Two equal rooms joined by two doors

The hard box 0 < x < 8, 0 < y < 5 has a thin hard wall at x = 4, open for 0 < y < 1 and 2 < y < 3. Bound the lowest levels of the continuum −∇².

Bounds, including those on the lowest level's shift, are rounded outwards (lower ones down, upper ones up). Gaps and the shift come from the printed numbers.

Without the wall, the first levels are 89π²/1600 = 0.5490 and 41π²/400 = 1.011634. With the doors shut, the first is 41π²/400 = 1.011634. At energy E, the mode sin qy with q = mπ/5 has κ = √(q² − E), and with unit value at the wall and zero at both ends, its slope drops there by D = 2κ coth 4κ.

Weinstein's method lowers the levels by relaxing ψ = 0 on the wall to the single condition ∫gψ dy = 0. Take g = 5 on (1, 1.25), 4 on (1.25, 1.75), 11 on (1.75, 2), 12 on (3, 3.25) and 3 on (3.25, 5), so that G = ∫g sin qy dy = [5 cos(q) − cos(5q/4) + 7 cos(7q/4) − 11 cos(2q) + 12 cos(3q) − 9 cos(13q/4) − 3 cos(5q)]/q. At E = 0.941:

m | κ | D | G | G²/D ≤
1 | 0.739064i | −7.884 | 10.336 | −13.55
2 | 0.7988 | 1.603 | −0.866 | 0.47
3 | 1.616 | 3.232 | 2.635 | 2.15
4 | 2.3185 | 4.637 | −2.036 | 0.90
5 | 2.988 | 5.976 | −4.131 | 2.86
6 | 3.643 | 7.286 | −2.291 | 0.73
7 | 4.290 | 8.580 | 4.970 | 2.88
8 | 4.932 | 9.864 | −0.327 | 0.02
9 | 5.571 | 11.14 | −2.657 | 0.64
10 | 6.208 | 12.42 | 0.477 | 0.02

The later terms add at most 2.72, for a total of at most −0.16. A negative total means that the constraint removes the one level below E, so λ₁ ≥ 0.941. From above, let ψ solve −∇²ψ = Eψ in each room. Across the doors it is piecewise linear, with 0 at the ends and 1 at 0.5 and 3 at 2.5. Its transform is F = [4 sin(q/2) − 2 sin(q) − 6 sin(2q) + 12 sin(5q/2) − 6 sin(3q)]/q². At E = 0.972:

m | κ | D | F | F²D ≤
1 | 0.759747i | −14.757 | 1.6409 | −39.73
2 | 0.7792 | 1.565 | 0.284 | 0.13
3 | 1.6066 | 3.213 | −1.017 | 3.33
4 | 2.312 | 4.624 | 0.416 | 0.81
5 | 2.983 | 5.966 | 1.621 | 15.68
6 | 3.6387 | 7.277 | 0.350 | 0.90
7 | 4.2863 | 8.573 | −0.719 | 4.44
8 | 4.929 | 9.858 | 0.168 | 0.28
9 | 5.568 | 11.14 | 0.8076 | 7.27
11 | 6.841 | 13.68 | −0.5406 | 4.00

The modes that the table skips have F = 0. The later terms add at most 2.54, for a total of at most −0.35. This has the sign of ∫|∇ψ|² − Eψ², so λ₁ ≤ 0.972. With several functions of each kind the sums become matrices, whose negative eigenvalues count the levels. The first row below starts afresh, with a constant g on each piece of wall and a single hat function in each door, and later rows subdivide these, most finely near the wall's tips. Levels that the first row already fixes to within 0.05% are left out.

functions g, ψ | λ₁ | λ₃ | λ₅ | λ₁'s gap/shift | time
2, 2 | 0.907 to 0.972 | 2.161 to 2.184 | 2.38 to 2.69 | 115% | 0.1 s
8, 5 | 0.948 to 0.963 | 2.171 to 2.179 | 2.588 to 2.649 | 27% | 0.2 s
15, 12 | 0.9533 to 0.9570 | 2.174 to 2.176 | 2.609 to 2.626 | 6.6% | 0.2 s
32, 29 | 0.95497 to 0.95526 | 2.175 to 2.176 | 2.616 to 2.619 | 0.51% | 0.5 s

The shift of λ₁ from the shut room is 0.05637 to 0.05667, and the table divides by the first. This shift is also the splitting from the lowest odd state, since that ignores the doors.